Resonant atoms and molecules on the ABAB chain at filling 2

Each site of the infinite ABAB chain (sites of two types alternate) holds any number of atoms a and molecules b, with n = n_a + 2n_b. An A site (1/2 of all) has 2 neighbours, and a B site has 2 neighbours.
H = −Σ_⟨ij⟩ K_ij + Σ u_i, with K_ij = a_i†a_j + ½b_i†b_j + h.c. and u = (3/2)n(n − 1) − (3/8)(b†a² + h.c.), to which B sites add 2n.
Bound e, the lowest energy per site at mean density ⟨n⟩ = 2.

Bounds and percentage ranges are rounded outwards (lower ends down, upper ends up), and the tail's coefficients down. Gaps and other percentages come from the printed numbers.

Anderson's bound writes H as a sum of overlapping cluster Hamiltonians h, each at least its lowest level. A chemical potential handles the density: replacing u by v = u − 3.1n shifts e by −6.2. Each h conserves N = Σ n, so small N can be diagonalized (levels at or near the minimum are rounded down, to certified floors). For the tail of large N, h is bounded by a sum of one-site floors, since ±K_ij ≤ n_i + n_j, and b†a² + h.c. ≤ 4n_b + ¼n_a(n_a − 1) gives u ≥ −(69/32)n + (45/32)n² before the shift on B.
A bond, from A to B, has h = −K₁₂ + ½v₁ + ½v₂. For N = 0…7 the lowest levels are 0, −2.168, −3.614, −4.37, −4.412, −3.74, −2.347, −0.231. For whole n the floor is 0.70312n² − 3.6282n ≥ 2n − 11.263 on A and 0.70312n² − 2.6282n ≥ 2n − 7.55652 on B, so h ≥ 2N − 18.82, which is at least −2.82 from N = 8 on. So e ≥ 6.2 − 4.412 ≥ 1.788.

For the star of bonds around an A site, let h be 0.5u − 1.92n at the centre, plus the mean of 0.34u − 1.05n − 0.86K over its 2 neighbours. For N = 0…8 the lowest levels are 0, −2.112, −3.243, −3.95, −4.408, −4.6325, −4.632, −4.412, −3.974, and none is below −3.320 from there to N = 11. For whole n the floor is 0.70312n² − 3.8582n ≥ 1.2n − 8.98288 on the centre and 0.23906n² − 0.98157n ≥ 1.2n − 4.93135 on each of 2 tips, so h ≥ 1.2N − 18.846, which is at least −4.446 from N = 12 on.
For the star of bonds around a B site, let h be 0.66u − 2.77n at the centre, plus the mean of 0.5u − 1.9n − 1.14K over its 2 neighbours. For N = 0…9 the lowest levels are 0, −2.044, −3.563, −4.782, −5.688, −6.287, −6.5846, −6.575, −6.263, −5.644, and none is below −4.720 from there to N = 13. For whole n the floor is 0.92812n² − 4.0132n ≥ 2n − 9.68652 on the centre and 0.35156n² − 2.0591n ≥ 2n − 11.699 on each of 2 tips, so h ≥ 2N − 33.085, which is at least −5.085 from N = 14 on.
The stars add up to H with u replaced by u − 3.82n, so e ≥ 7.64 + 1/2 × (−4.6325) + 1/2 × (−6.5846) ≥ 2.031.

Trial states bound e from above. The best Gutzwiller product of one-site states that was found has probabilities P(0), P(1), … ≈ 0.009, 0.153, 0.458, 0.310, 0.065, 0.005, <0.001, … with |⟨a⟩| = 1.36 and |⟨b⟩| = 0.14 on A, and 0.053, 0.360, 0.428, 0.141, 0.017, 0.001, <0.001, … with |⟨a⟩| = 1.21 and |⟨b⟩| = 0.09 on B. From its unrounded amplitudes, on-site energy 5.704 and hopping −3.315 give e ≤ 2.389. Products of clusters of 2 sites, holding 1/2 of the bonds, give 2.323. Matrix-product states of bond dimension 2, 4, 8 and 12 give 2.229, 2.199, 2.196 and 2.196.

In the table, a cluster's bonds first have equal weights within a class, each with its share of its ends. Then each u, n and bond gets its own weight. The chemical potential is optimized for every entry. Sectors up to the listed N are certified one by one, on symmetric states, which hold the lowest level by Perron–Frobenius. Gaps from the reweighted bounds to 2.196 are relative to T = 3.40, the size of the hopping energy in the matrix-product state.
clusters | sites | N ≤ | states in the largest sector | e ≥ (equal) | e ≥ (reweighted) | gap | seconds
bonds | 2 | 18 | 385 | 1.788 | 1.788 | 12% | 0.3
stars | 3, 3 | 13 | 844 | 2.010 | 2.033 | 4.8% | 1
4 consecutive sites | 4 | 20 | 94523 | 2.068 | 2.088 | 3.2% | 71

Once averaged over the lattice's symmetries, a state has the same ⟨n⟩, ⟨u⟩ and ⟨K⟩ throughout each class, and reweighting exploits that. The optimum of the equally weighted 4 consecutive sites has these uncertified averages:
part | averages | its best share of the class's u or K
α: 1 B site of degree 1 | ⟨n⟩ = 1.72, ⟨u⟩ = 5.97 | 0.12
β: 1 A site of degree 2 | ⟨n⟩ = 2.28, ⟨u⟩ = 5.08 | 0.78
γ: 1 B site of degree 2 | ⟨n⟩ = 1.72, ⟨u⟩ = 6.09 | 0.88
δ: 1 A site of degree 1 | ⟨n⟩ = 2.28, ⟨u⟩ = 4.93 | 0.22
1 bond α–β | ⟨K⟩ = 3.51 | 0.22
1 bond β–γ | ⟨K⟩ = 3.40 | 0.50
1 bond γ–δ | ⟨K⟩ = 3.50 | 0.28
After reweighting, ⟨u⟩ = 6.06 on B sites, ⟨u⟩ = 5.04 on A sites and ⟨K⟩ = 3.46 on bonds. Leaving the weights of n, of u or of the bonds unoptimized gives 2.076, 2.071 or 2.074. With all weights free, also making equivalent sites agree on every P(n) up to n = 5 adds nothing visible. At the reweighted optimum (2.088) the 4-site cluster has N = 8. Thus 2.088 ≤ e ≤ 2.196, and the Gutzwiller bound is too high by 5.6% to 8.9% of T.

With the hopping scaled by s, using reweighted stars:
s | e ≥ | Gutzwiller e ≤
1/4 | 4.281 | 4.410
1/2 | 3.670 | 3.901
3/4 | 2.887 | 3.189
5/4 | 1.140 | 1.540
3/2 | 0.224 | 0.660
2 | −1.652 | −1.157
As e is concave in s, the true hopping energy at s = 1 is at least (−1.652 − 2.196)/1 = −3.848 and at most (2.196 − 3.67)/0.5 = −2.948.